Choosing operators to bound an observable: 6 electrons in 6 orbitals of the molecule C[SiH]=NN with its N3–N4 bond stretched to 1.95 Å

The molecule CH₆N₂Si (SMILES C[SiH]=NN, with its heavy atoms numbered from the left), with its N3–N4 bond stretched from 1.41 to 1.95 Å. Bond lengths in Å: Si–N3 1.61; N4–H10 1.02. We keep 6 electrons in 6 atom-centred combinations of RHF/cc-pVDZ orbitals, and freeze the other 34. They are 1 = sp(N4→H10), 2 = s(H10), 3 = sp(N3→N4), 4 = p(N4→N3), 5 = p(Si), 6 = p(N3).

Let a_p and b_p remove an up and a down electron from orbital p, and E_pq = a_p†a_q + b_p†b_q. Then H = Σ h_pq E_pq + ½ Σ (pq|rs) (E_pq E_rs − δ_qr E_ps) is defined by these rounded integrals, with h_pq = h_qp and (pq|rs) = (qp|rs) = (rs|pq). Any others are set to zero. That can drop small repulsion integrals. With that and the rounding, this H is only a model of the active space. Energies are in millihartree.
h11 = −2605, h22 = −1872, h33 = −2361, h44 = −2397, h55 = −1235, h66 = −2182, h12 = −458, h13 = −15, h14 = −136, h15 = 4, h16 = −3, h23 = −18, h24 = −16, h25 = 4, h26 = −1, h34 = −107, h35 = 5, h36 = −10, h46 = −2, h56 = −111
(11|11) = 952, (11|22) = 531, (11|33) = 295, (11|44) = 696, (11|55) = 152, (11|66) = 249, (22|22) = 785, (22|33) = 224, (22|44) = 393, (22|55) = 129, (22|66) = 202, (33|33) = 744, (33|44) = 355, (33|55) = 268, (33|66) = 631, (44|44) = 732, (44|55) = 171, (44|66) = 291, (55|55) = 380, (55|66) = 283, (66|66) = 685
(12|12) = 18, (14|14) = 69, (24|24) = 7, (34|34) = 10, (35|35) = 2, (36|36) = 41, (56|56) = 7
(11|12) = 7, (11|13) = 2, (11|14) = 10, (11|15) = −2, (11|16) = −2, (11|23) = −2, (11|24) = 4, (11|34) = −29, (11|36) = 2, (22|12) = 35, (22|13) = 3, (22|23) = −6, (22|24) = −18, (22|26) = −2, (22|34) = −8, (22|36) = 2, (33|13) = −4, (33|14) = 23, (33|24) = 12, (33|34) = −19, (33|35) = 2, (33|36) = −2, (33|56) = −10, (44|12) = −14, (44|13) = 2, (44|14) = 24, (44|24) = 16, (44|34) = −20, (55|13) = −3, (55|14) = 3, (55|24) = 4, (55|34) = 2, (55|56) = 2, (66|13) = −4, (66|14) = 17, (66|24) = 10, (66|34) = −19, (66|36) = −3, (66|56) = −8
(12|24) = −3, (12|34) = 2, (13|14) = −6, (14|23) = 2, (14|24) = 2, (14|34) = 4, (34|56) = 2, (35|36) = −2, (36|46) = −2

E₀ is the lowest energy of this finite-basis H for 6 electrons with total spin 0. ⟨H⟩ is linear in the moments γ_pq = ⟨E_pq⟩ and Γ(pq|rs) = ⟨E_pq E_rs⟩ − δ_qr γ_ps, the spin-free one- and two-electron reduced density matrices (RDMs). As H is real, we can take the state to be real, with γ_pq = γ_qp and Γ(pq|rs) = Γ(rs|pq) = Γ(qp|sr). Minimizing ⟨H⟩ over all values of the moments that meet a chosen set of necessary conditions is a semidefinite program, and gives a lower bound (the variational 2-RDM method, or bootstrap).

Our operators are the excitations E_pq, the triplet excitations M_pq = √6 b_p†a_q, the singlet pairs S_pq = b_q a_p + b_p a_q, the triplet pairs T_pq = √6 a_q a_p, the hole pairs S† and T†, and c_p = √2 a_p and c†. The square roots only clear fractions. Averaging a state over all directions of its spin leaves γ and Γ unchanged, so we always do so, for trial states too. Then γ and Γ determine the averages of our operators' products. Normal ordering gives
⟨E_pq†E_rs⟩ = δ_pr γ_qs + Γ(qp|rs)
⟨M_pq†M_rs⟩ = 3δ_pr γ_qs − Γ(qp|rs) − 2Γ(qs|rp)
⟨S_pq†S_rs⟩ = Γ(pr|qs) + Γ(ps|qr)
⟨T_pq†T_rs⟩ = Γ(pr|qs) − Γ(ps|qr)
For holes, add 2δ_pq w_rs + 2δ_rs w_pq − δ_ps w_rq − δ_rq w_ps to each Γ(pq|rs), where w = δ − γ.

The N-representability conditions that we impose are:
- Sum rules, two for the number of electrons and one for the total spin: Σ γ_pp = 6, Σ_r Γ(pq|rr) = 5γ_pq and Σ_r Γ(pr|rq) = −γ_pq.
- Box bounds: 0 ≤ γ_pp ≤ 2, 0 ≤ Γ(pp|qq) ≤ 4, and any other γ is within ±1 and Γ within ±2.
- ⟨A†A⟩ ≥ 0 for each single operator A above.
- The square O†O has ⟨O†O⟩ ≥ 0 for every real combination O of the operators in a chosen basis, so that their moment matrix ⟨A†B⟩ is positive semidefinite. It has a block for each type of operator, and the constant 1 counts as type E. Complete blocks give the P (S, T), Q (S†, T†) and G (E, M) conditions.

This H is small enough to diagonalize, so we do that first. To make a trial state, we take the main kets of the exact lowest state, and optimize and round their amplitudes. This trial state, which we don't normalize, gives an upper bound. In its kets, pq creates the singlet pair a_p†b_q† + a_q†b_p†, and pp creates a_p†b_p†.
ψ = 50|11 34 56⟩ + 50|11 34 66⟩ + 48|12 34 66⟩ + 47|12 34 56⟩ + 37|11 33 56⟩ + 33|12 44 66⟩ + 32|11 44 66⟩ + 31|11 33 66⟩ + 30|22 34 66⟩ + 29|12 33 56⟩ + 29|22 34 56⟩ + 25|12 33 66⟩ + 24|22 44 66⟩ + 23|11 44 56⟩ + 23|12 44 56⟩ + 18|11 33 55⟩ + 18|11 34 55⟩ + 16|12 34 55⟩ + 16|22 33 56⟩ + 16|22 44 56⟩ + 14|12 33 55⟩ + 14|22 33 66⟩ + 10|22 34 55⟩ + 7|11 44 55⟩ + 7|22 33 55⟩ + 6|12 44 55⟩ − 5|11 23 56⟩ − 5|11 23 66⟩ + 5|11 36 45⟩ + 4|12 36 45⟩ + 4|22 44 55⟩ − 3|11 24 66⟩ + 3|13 22 66⟩ + 3|22 36 45⟩ − 2|11 23 55⟩ − 2|11 24 56⟩ + 2|13 22 56⟩ + 2|14 22 66⟩ + 2|14 23 56⟩ + 2|14 23 66⟩ − 2|33 44 56⟩ − |11 45 66⟩ − |12 33 44⟩ − |12 35 66⟩ − |12 45 66⟩ − |23 44 56⟩
Its energy is U ≈ −8986.897, and its correlation energy, counted from the determinant of its most occupied natural orbitals, is 94. The orbitals hold 1.23, 0.78, 1.03, 0.96, 0.70 and 1.30 electrons. By the gap we mean U minus the lower bound, and by a gain or loss a rise or fall of the lower bound. We also solve with complete blocks beforehand, and use that bound and E₀ to judge our progress and decide when to stop.

We want to bound X = γ66 in the lowest state with this number and spin. It is the number of electrons in orbital 6, and is 1.30 in ψ. That lowest state has ⟨H⟩ ≤ U, so we add that to the conditions, and find the least and the greatest X that they allow. We start from 15 operators, add 28 by a greedy search for the energy's bound, and drop 2 that add little to it. That gives this basis:
Complete blocks: T
Block E: all but E15, E16, E25, E26, E36, E45, E46, E51, E52, E53, E54, E61, E62, E64 and E66
Block S†: S33†, S34†, S44†, S66†

We first find the interval that complete blocks allow, so that we can stop if ours gets nearly as narrow. At each step we look for single operators or groups of up to three that would rule out the solution at either end, and shortlist them by cheap estimates that use ψ. We try each candidate by solving for both ends again, and keep the one that narrows the interval most per operator. Those that we show or work through are picked afterwards: the winner, the best for each end and for the energy, and a sample that favours the better ones. We give each with the lowest eigenvalue that its block would have at each end's solution, and with what it would gain for the energy's own lower bound. The ends are rounded outwards, and their rises and falls follow from the rounded ends. Choices are made before rounding, and ties or very near ties are broken arbitrarily. Gains, losses and computed bounds follow from the rounded gaps, so a very small gain or loss shows as zero. Moments, matrix entries, weights and other diagnostics are each rounded from unrounded values, so they can disagree in the last digits, or show as zero when small. Numbers are computed in floating point unless they are called proved. Proved bounds are also rounded outwards, and the proof rounds U up. By the minimizer we mean the optimal moments, taken near their analytic centre if they aren't unique.

Step 1. Now 0.544 ≤ X ≤ 1.845, and the gap is 122.5. We try 25 candidates, and show 9.
The solution with the least X has γ66 = 0.54 (1.30 in ψ), Γ(35|36) = 0.62 (0.00 in ψ; coefficient −4 in ⟨H⟩, counting every term with this moment), Γ(36|36) = −0.42 (0.00 in ψ; coefficient 41 in ⟨H⟩), γ33 = 1.40, γ55 = 1.12, γ56 = 0.70, Γ(35|53) = −0.54, Γ(35|63) = −0.35 and Γ(36|63) = −0.54. For O = E36 − 0.7 E35 + 0.6 E63,
⟨O†O⟩ = [γ66 + Γ(36|63)] + 0.49[γ55 + Γ(35|53)] + 0.36[γ33 + Γ(36|63)] − 1.4[γ56 + Γ(35|63)] + 1.2Γ(36|36) − 0.84Γ(35|36) = 0.00 + 0.28 + 0.31 − 0.49 − 0.50 − 0.52 = −0.92, against 0.28 in ψ.
add | eigenvalue at the least X | at the greatest | rise of the least X | fall of the greatest | gain for the energy
E15, E51, E61 | −4.8 | −3.8 | 0.067 | 0.047 | 20.3
E16 | −2.4 | −2.7 | 0.028 | 0.020 | 8.6
E26 | −2.1 | −2.3 | 0.024 | 0.017 | 6.9
E36 | −0.69 | −0.39 | 0.052 | 0.012 | 7.7
E45 | −1.6 | −0.66 | 0.008 | 0.002 | 2.8
E53 | −1.7 | −1.7 | 0.035 | 0.015 | 6.1
E61 | −2.3 | −2.9 | 0.025 | 0.020 | 8.1
E62 | −2.1 | −2.7 | 0.025 | 0.020 | 8.1
M14, M23, M63 | −0.46 | −4.2 | 0.000 | 0.002 | 0.2
We keep E36, which moves an electron from p(N3) to sp(N3→N4).

Step 2. Now 0.596 ≤ X ≤ 1.833, and the gap is 114.8. We try 24 candidates, and show 8.
The solution with the greatest X has Γ(11|15) = 2 (0.00 in ψ; coefficient −4 in ⟨H⟩), γ11 = 1.20, γ15 = −0.10, γ55 = 0.18, Γ(11|11) = 0.53, Γ(11|55) = 0.22 and Γ(15|51) = −0.04. For O = S11† − 0.9 S15†,
⟨O†O⟩ = [4 − 4γ11 + 2Γ(11|11)] + 0.81[2 − γ11 − γ55 + Γ(11|55) + Γ(15|51)] − 1.8[2Γ(11|15) − 2γ15] = 0.26 + 0.65 − 7.56 = −6.65, against 0.85 in ψ.
add | at the least | at the greatest | rise | fall | energy
E46 | −0.94 | −0.69 | 0.003 | 0.001 | 1.3
E51 | −2.4 | −1.7 | 0.027 | 0.014 | 7.2
E52 | −0.69 | −0.15 | 0.000 | 0.000 | 0.0
E53 | −1.6 | −1.6 | 0.025 | 0.022 | 12.7
E62 | −2.0 | −2.1 | 0.025 | 0.018 | 7.0
M11, M51, M61 | −7.1 | −7.3 | 0.047 | 0.034 | 14.2
S11†, S15† | −4.4 | −3.7 | 0.034 | 0.020 | 9.4
S11†, S15†, S16† | −6.3 | −5.5 | 0.064 | 0.040 | 17.8
We keep E53, which moves an electron from sp(N3→N4) to p(Si).

Step 3. Now 0.621 ≤ X ≤ 1.811, and the gap is 102.1. We try 23 candidates, and show 6.
The solution with the least X has Γ(35|64) = −1.07 (−0.36 in ψ; coefficient 0 in ⟨H⟩), γ66 = 0.62 (1.30 in ψ), γ44 = 0.91, Γ(33|44) = 1.04, Γ(34|43) = 0.21, Γ(34|65) = 0.40, Γ(55|66) = 0.54 and Γ(56|65) = 0.54. For O = M56 − 0.9 M34,
⟨O†O⟩ = [3γ66 − 2Γ(55|66) − Γ(56|65)] + 0.81[3γ44 − 2Γ(33|44) − Γ(34|43)] + 1.8[Γ(34|65) + 2Γ(35|64)] = 0.24 + 0.36 − 3.13 = −2.53, against 2.6 in ψ.
add | at the least | at the greatest | rise | fall | energy
E25 | −0.23 | −0.41 | 0.000 | 0.000 | 0.0
E51, E61 | −3.1 | −2.9 | 0.054 | 0.041 | 15.2
M34, M56 | −1.4 | 1.0 | 0.011 | 0.000 | 0.0
S11†, S15† | −4.0 | −3.7 | 0.033 | 0.025 | 9.6
S16† | −0.91 | −1.5 | 0.000 | 0.000 | 0.0
S55† | −0.87 | −0.011 | 0.006 | 0.000 | 1.7
We keep E51 and E61.

Step 4. Now 0.675 ≤ X ≤ 1.770, and the gap is 86.9. We try 25 candidates, and show 6.
The solution with the least X has Γ(22|26) = 2 (0.00 in ψ; coefficient −4 in ⟨H⟩), γ22 = 0.78, Γ(22|22) = 0.11 and Γ(26|62) = −0.49. For O = E62 − 0.9 E22,
⟨O†O⟩ = [γ22 + Γ(26|62)] + 0.81[γ22 + Γ(22|22)] − 1.8Γ(22|26) = 0.29 + 0.72 − 3.60 = −2.59, against 1.1 in ψ.
add | at the least | at the greatest | rise | fall | energy
E26 | −2.0 | −1.8 | 0.029 | 0.025 | 7.7
E46 | −0.95 | −0.74 | 0.008 | 0.002 | 0.5
E54 | −0.73 | −0.16 | 0.000 | 0.001 | 0.2
E62 | −2.0 | −2.2 | 0.031 | 0.027 | 8.0
M12, M15 | −0.49 | −2.7 | 0.000 | 0.003 | 0.1
S22, S26 | −3.9 | −3.5 | 0.029 | 0.022 | 7.2
We keep E62, which moves an electron from s(H10) to p(N3).

Step 5. Now 0.706 ≤ X ≤ 1.743, and the gap is 78.9. We try 24 candidates, and show 7.
The solution with the least X has Γ(11|25) = −0.75 (0.00 in ψ; coefficient 0 in ⟨H⟩), γ11 = 1.23, γ12 = 0.93, γ22 = 0.78, Γ(11|11) = 0.57, Γ(11|15) = 0.31, Γ(15|51) = −0.35, Γ(15|52) = −0.30 and Γ(25|52) = −0.26. For O = E52 − 0.7 E51 + 0.5 E11,
⟨O†O⟩ = [γ22 + Γ(25|52)] + 0.49[γ11 + Γ(15|51)] + 0.25[γ11 + Γ(11|11)] − 1.4[γ12 + Γ(15|52)] + Γ(11|25) − 0.7Γ(11|15) = 0.52 + 0.43 + 0.45 − 0.88 − 0.75 − 0.22 = −0.45, against 0.50 in ψ.
add | at the least | at the greatest | rise | fall | energy
E15 | −0.76 | −0.78 | 0.008 | 0.003 | 1.4
E46 | −1.1 | −1.0 | 0.010 | 0.004 | 0.7
E52 | −0.65 | −0.60 | 0.005 | 0.004 | 0.8
S12, S22 | −0.082 | −0.069 | 0.037 | 0.021 | 7.8
S36† | −0.16 | −0.19 | 0.000 | 0.000 | 0.0
S55† | −1.1 | −0.011 | 0.009 | 0.000 | 1.9
S56† | −0.26 | −0.031 | 0.001 | 0.002 | 2.6
We keep S12 and S22.

Step 6. Now 0.743 ≤ X ≤ 1.722, and the gap is 71.1. We try 24 candidates, and show 7.
The solution with the least X has Γ(12|12) = 0.19 (0.38 in ψ; coefficient 18 in ⟨H⟩), Γ(11|11) = 0.58, Γ(11|12) = 0.60, Γ(11|22) = 0.65, Γ(12|21) = 0.63, Γ(12|22) = 0.327 and Γ(22|22) = 0.17. For O = S12 − 0.9 S22 − 0.7 S11,
⟨O†O⟩ = [Γ(11|22) + Γ(12|21)] + 1.62Γ(22|22) + 0.98Γ(11|11) − 3.6Γ(12|22) − 2.8Γ(11|12) + 2.52Γ(12|12) = 1.28 + 0.28 + 0.57 − 1.18 − 1.68 + 0.48 = −0.25, against 0.13 in ψ.
add | at the least | at the greatest | rise | fall | energy
E52 | −0.60 | −0.52 | 0.005 | 0.004 | 1.2
E64 | −1.2 | −1.4 | 0.013 | 0.010 | 1.0
M34, M56 | −1.5 | 0.93 | 0.013 | 0.000 | 0.0
M34, M56, M65 | −2.1 | −0.10 | 0.016 | 0.003 | 2.3
S11 | −0.12 | −0.13 | 0.031 | 0.028 | 7.0
S16 | −0.16 | −0.029 | 0.001 | 0.000 | 0.3
S44 | −0.058 | −0.026 | 0.005 | 0.003 | 1.0
We keep S11, which takes a singlet pair from sp(N4→H10).

Step 7. Now 0.774 ≤ X ≤ 1.694, and the gap is 64.1. We try 23 candidates, and show 6.
The solution with the least X has Γ(13|46) = 0.71 (0.00 in ψ; coefficient 0 in ⟨H⟩), Γ(23|46) = 0.64 (0.00 in ψ; coefficient 0 in ⟨H⟩), γ33 = 1.27, γ44 = 0.90, Γ(13|31) = −0.76, Γ(13|32) = −0.61, Γ(23|32) = −0.52 and Γ(46|64) = 0.35. For O = E13 + 0.8 E23 − 0.7 E64,
⟨O†O⟩ = [γ33 + Γ(13|31)] + 0.64[γ33 + Γ(23|32)] + 0.49[γ44 + Γ(46|64)] + 1.6Γ(13|32) − 1.4Γ(13|46) − 1.12Γ(23|46) = 0.51 + 0.48 + 0.61 − 0.98 − 0.99 − 0.72 = −1.09, against 0.20 in ψ.
add | at the least | at the greatest | rise | fall | energy
E25 | −0.51 | −0.44 | 0.004 | 0.002 | 0.7
E45 | −1.2 | −0.38 | 0.005 | 0.001 | 0.7
E64 | −1.3 | −1.4 | 0.013 | 0.008 | 1.1
S25 | −0.90 | −0.71 | 0.003 | 0.001 | 0.5
S26 | −0.21 | −0.033 | 0.001 | 0.001 | 0.3
S55† | −1.1 | −0.0082 | 0.013 | 0.000 | 1.9
We keep E64, which moves an electron from p(N4→N3) to p(N3).

Step 8. Now 0.787 ≤ X ≤ 1.686, and the gap is 63.0. We try 25 candidates, and show 9.
The solution with the greatest X has Γ(11|22) = 0.632 (0.56 in ψ), Γ(11|12) = 0.580 (0.606 in ψ; coefficient 14 in ⟨H⟩), Γ(12|21) = 0.62 (0.55 in ψ; coefficient 18 in ⟨H⟩), γ11 = 1.20, γ12 = 0.950, γ22 = 0.803 and Γ(11|11) = 0.60. For O = M12 − 0.6 M11,
⟨O†O⟩ = [3γ22 − 2Γ(11|22) − Γ(12|21)] + 0.36[3γ11 − 3Γ(11|11)] − 1.2[3γ12 − 3Γ(11|12)] = 0.525 + 0.648 − 1.332 = −0.159, against 0.009 in ψ.
add | at the least | at the greatest | rise | fall | energy
E15 | −0.71 | −0.60 | 0.007 | 0.003 | 1.3
E16 | −0.21 | −0.013 | 0.004 | 0.001 | 0.9
E52 | −0.68 | −0.49 | 0.007 | 0.004 | 1.4
E54 | −0.85 | −0.26 | 0.007 | 0.004 | 1.3
M11, M12 | −0.10 | −0.11 | 0.017 | 0.019 | 4.6
S15 | −1.1 | −0.84 | 0.004 | 0.002 | 0.6
S55† | −1.0 | −0.0046 | 0.014 | 0.000 | 1.7
S56† | −0.84 | −0.052 | 0.003 | 0.004 | 2.9
T15†, T25† | −0.29 | 0.0052 | 0.001 | 0.000 | 0.0
We keep M11 and M12.

Step 9. Now 0.804 ≤ X ≤ 1.667, and the gap is 58.4. We try 26 candidates, and show 9.
The solution with the greatest X has Γ(12|12) = 0.34 (0.38 in ψ; coefficient 18 in ⟨H⟩) and γ11 = 1.203 (1.225 in ψ). For A = M11, B = M12 and C = M21,
⟨A†A⟩ = 3γ11 − 3Γ(11|11) = 1.729
⟨A†B⟩ = 3γ12 − 3Γ(11|12) = 1.066, ⟨B†B⟩ = 3γ22 − 2Γ(11|22) − Γ(12|21) = 0.66
⟨A†C⟩ = −3Γ(11|12) = −1.786, ⟨B†C⟩ = −3Γ(12|12) = −1.01, ⟨C†C⟩ = 3γ11 − 2Γ(11|22) − Γ(12|21) = 1.85
So O = A − 0.7B + 0.6C has ⟨O†O⟩ = −0.069, against 0.021 in ψ.
add | at the least | at the greatest | rise | fall | energy
E46 | −0.62 | −0.15 | 0.012 | 0.003 | 1.0
E54 | −0.83 | −0.27 | 0.007 | 0.004 | 1.2
M15 | −1.5 | −1.5 | 0.004 | 0.002 | 0.7
M21 | −0.033 | −0.039 | 0.010 | 0.014 | 3.2
M35, M53, M64 | −1.6 | −0.026 | 0.005 | 0.001 | 0.1
S16 | −0.18 | −0.024 | 0.001 | 0.001 | 0.3
S25 | −1.0 | −0.92 | 0.004 | 0.002 | 0.6
S55† | −1.0 | −0.0071 | 0.015 | 0.000 | 1.8
S56† | −0.81 | −0.059 | 0.003 | 0.005 | 3.1
We keep M21, which moves an electron from sp(N4→H10) to s(H10) and flips its spin.

Step 10. Now 0.814 ≤ X ≤ 1.653, and the gap is 55.2. We try 25 candidates, and show 9.
The solution with the greatest X has γ55 = 0.36 (0.70 in ψ) and Γ(15|61) = −0.37 (−0.54 in ψ; coefficient 0 in ⟨H⟩). For A = M65, B = M11 and C = M21,
⟨A†A⟩ = 3γ55 − 2Γ(55|66) − Γ(56|65) = 0
⟨A†B⟩ = −Γ(11|56) − 2Γ(15|61) = −0.17, ⟨B†B⟩ = 3γ11 − 3Γ(11|11) = 1.71
⟨A†C⟩ = −Γ(12|65) − 2Γ(15|62) = 0.00, ⟨B†C⟩ = −3Γ(11|12) = −1.79, ⟨C†C⟩ = 3γ11 − 2Γ(11|22) − Γ(12|21) = 1.90
So O = A + 0.7B + 0.6C has ⟨O†O⟩ = −0.22, against 0.28 in ψ.
add | at the least | at the greatest | rise | fall | energy
E46 | −0.61 | −0.15 | 0.014 | 0.003 | 0.9
E54 | −0.83 | −0.27 | 0.008 | 0.004 | 1.2
M52 | −1.3 | −0.63 | 0.002 | 0.000 | 0.0
M65 | −0.0040 | −0.14 | 0.000 | 0.002 | 0.4
S15 | −1.1 | −0.90 | 0.005 | 0.002 | 0.7
S12†, S16†, S22† | −0.17 | −0.30 | 0.018 | 0.013 | 3.8
S55† | −0.93 | −0.011 | 0.016 | 0.000 | 1.8
T12†, T15†, T25† | −0.33 | −0.041 | 0.002 | 0.000 | 0.1
T15†, T25† | −0.26 | 0.018 | 0.002 | 0.000 | 0.0
We keep E46, which moves an electron from p(N3) to p(N4→N3).

Step 11. Now 0.828 ≤ X ≤ 1.650, and the gap is 54.3. We try 29 candidates, and show 8.
The solution with the least X has γ55 = 1.02 (0.70 in ψ). For A = T15† and B = T25†,
⟨A†A⟩ = 6 − 3γ11 − 3γ55 + Γ(11|55) − Γ(15|51) = 0.88
⟨A†B⟩ = −3γ12 + Γ(12|55) − Γ(15|52) = −1.57, ⟨B†B⟩ = 6 − 3γ22 − 3γ55 + Γ(22|55) − Γ(25|52) = 1.67
So O = A + 0.8B has ⟨O†O⟩ = −0.56, against 0.059 in ψ.
add | at the least | at the greatest | rise | fall | energy
E25 | −0.40 | −0.33 | 0.003 | 0.001 | 0.6
M66 | −0.16 | −0.0058 | 0.004 | 0.000 | 0.3
S44 | −0.066 | −0.043 | 0.004 | 0.001 | 0.6
S11†, S12† | −0.17 | −0.17 | 0.017 | 0.013 | 3.7
S12†, S22† | −0.15 | −0.15 | 0.017 | 0.012 | 3.4
S55†, S56† | −1.1 | −0.11 | 0.071 | 0.010 | 12.3
T15†, T25† | −0.34 | 0.047 | 0.012 | 0.000 | 0.4
T36†, T46† | −0.24 | 0.0041 | 0.011 | 0.000 | 0.0
We keep S55† and S56†.

Step 12. Now 0.899 ≤ X ≤ 1.640, and the gap is 42.0. We try 26 candidates, and show 8.
The solution with the least X has Γ(35|54) = −0.72 (−0.31 in ψ; coefficient 0 in ⟨H⟩), Γ(45|54) = −0.83 (−0.37 in ψ; coefficient 0 in ⟨H⟩), γ55 = 0.99 and Γ(35|53) = −0.36. For O = E45 + 0.7 E35,
⟨O†O⟩ = [γ55 + Γ(45|54)] + 0.49[γ55 + Γ(35|53)] + 1.4Γ(35|54) = 0.16 + 0.31 − 1.01 = −0.54, against 0.077 in ψ.
add | at the least | at the greatest | rise | fall | energy
E15 | −0.59 | −0.38 | 0.008 | 0.003 | 1.2
E45 | −0.67 | −0.19 | 0.032 | 0.003 | 2.2
M15 | −1.5 | −0.88 | 0.005 | 0.001 | 0.7
M34 | −0.082 | −0.027 | 0.010 | 0.005 | 1.5
M65 | −0.00090 | −0.10 | 0.000 | 0.002 | 0.1
S35†, S36†, S45† | −1.1 | −0.15 | 0.078 | 0.023 | 11.0
S36† | −0.23 | −0.031 | 0.002 | 0.000 | 0.0
T15†, T25†, T56† | −0.24 | −0.010 | 0.008 | 0.000 | 0.3
We keep E45, which moves an electron from p(Si) to p(N4→N3).

Step 13. Now 0.931 ≤ X ≤ 1.637, and the gap is 39.8. We try 26 candidates, and show 8.
The solution with the least X has Γ(34|34) = 0.06 (0.26 in ψ; coefficient 10 in ⟨H⟩), Γ(33|34) = 0.60 (0.47 in ψ; coefficient −38 in ⟨H⟩), Γ(44|44) = 0.13 (0.24 in ψ), Γ(33|33) = 0.49, Γ(33|44) = 0.80, Γ(34|43) = 0.59 and Γ(34|44) = 0.37. For O = S44 − 0.9 S34 + 0.8 S33,
⟨O†O⟩ = 2Γ(44|44) + 0.81[Γ(33|44) + Γ(34|43)] + 1.28Γ(33|33) − 3.6Γ(34|44) + 3.2Γ(34|34) − 2.88Γ(33|34) = 0.26 + 1.13 + 0.63 − 1.33 + 0.19 − 1.73 = −0.85, against 0.058 in ψ.
add | at the least | at the greatest | rise | fall | energy
E15 | −0.32 | −0.38 | 0.004 | 0.003 | 0.9
M25, M26 | −0.72 | −1.0 | 0.004 | 0.003 | 0.7
M34 | −0.10 | −0.028 | 0.008 | 0.005 | 1.4
M51 | −0.17 | −0.079 | 0.004 | 0.002 | 0.7
S15 | −0.40 | −0.58 | 0.001 | 0.001 | 0.3
S33, S34, S44 | −0.55 | −0.33 | 0.067 | 0.038 | 11.4
S11†, S15†, S25† | −0.51 | −0.36 | 0.014 | 0.007 | 2.7
S12†, S22† | −0.26 | −0.16 | 0.033 | 0.016 | 5.5
We keep S33, S34 and S44.

We have added 19 operators. We stop here to keep the program small. A greedy search for the energy's bound, in which we allow larger groups, would have added E15, E16, E26, E36, E51, E53, E64, M11, M12, M21, M34, S22, S33, S34, S44, S55, S56, S55† and S56† instead.
basis | least X | greatest X | energy's gap
chosen for X | 0.99 | 1.60 | 28.41
chosen for the energy | 1.03 | 1.57 | 19.47
complete | 1.14 | 1.47 | 7.20

For a proof, we bound H + fX from below with our basis, where 1/|f| is about the multiplier of the energy condition at each end. The certificates, rounded to rational numbers and verified in exact arithmetic, prove that in every state with this number and spin:
⟨H⟩ + 180X ≥ −8807.2, so ⟨H⟩ ≤ −8986.8 gives X ≥ 0.99.
⟨H⟩ − 190X ≥ −9290.7, so ⟨H⟩ ≤ −8986.8 gives X ≤ 1.60.
So we have proved 0.99 ≤ X ≤ 1.60 in the lowest state of this H with this number and spin. The exact state from our earlier diagonalization has X ≈ 1.30.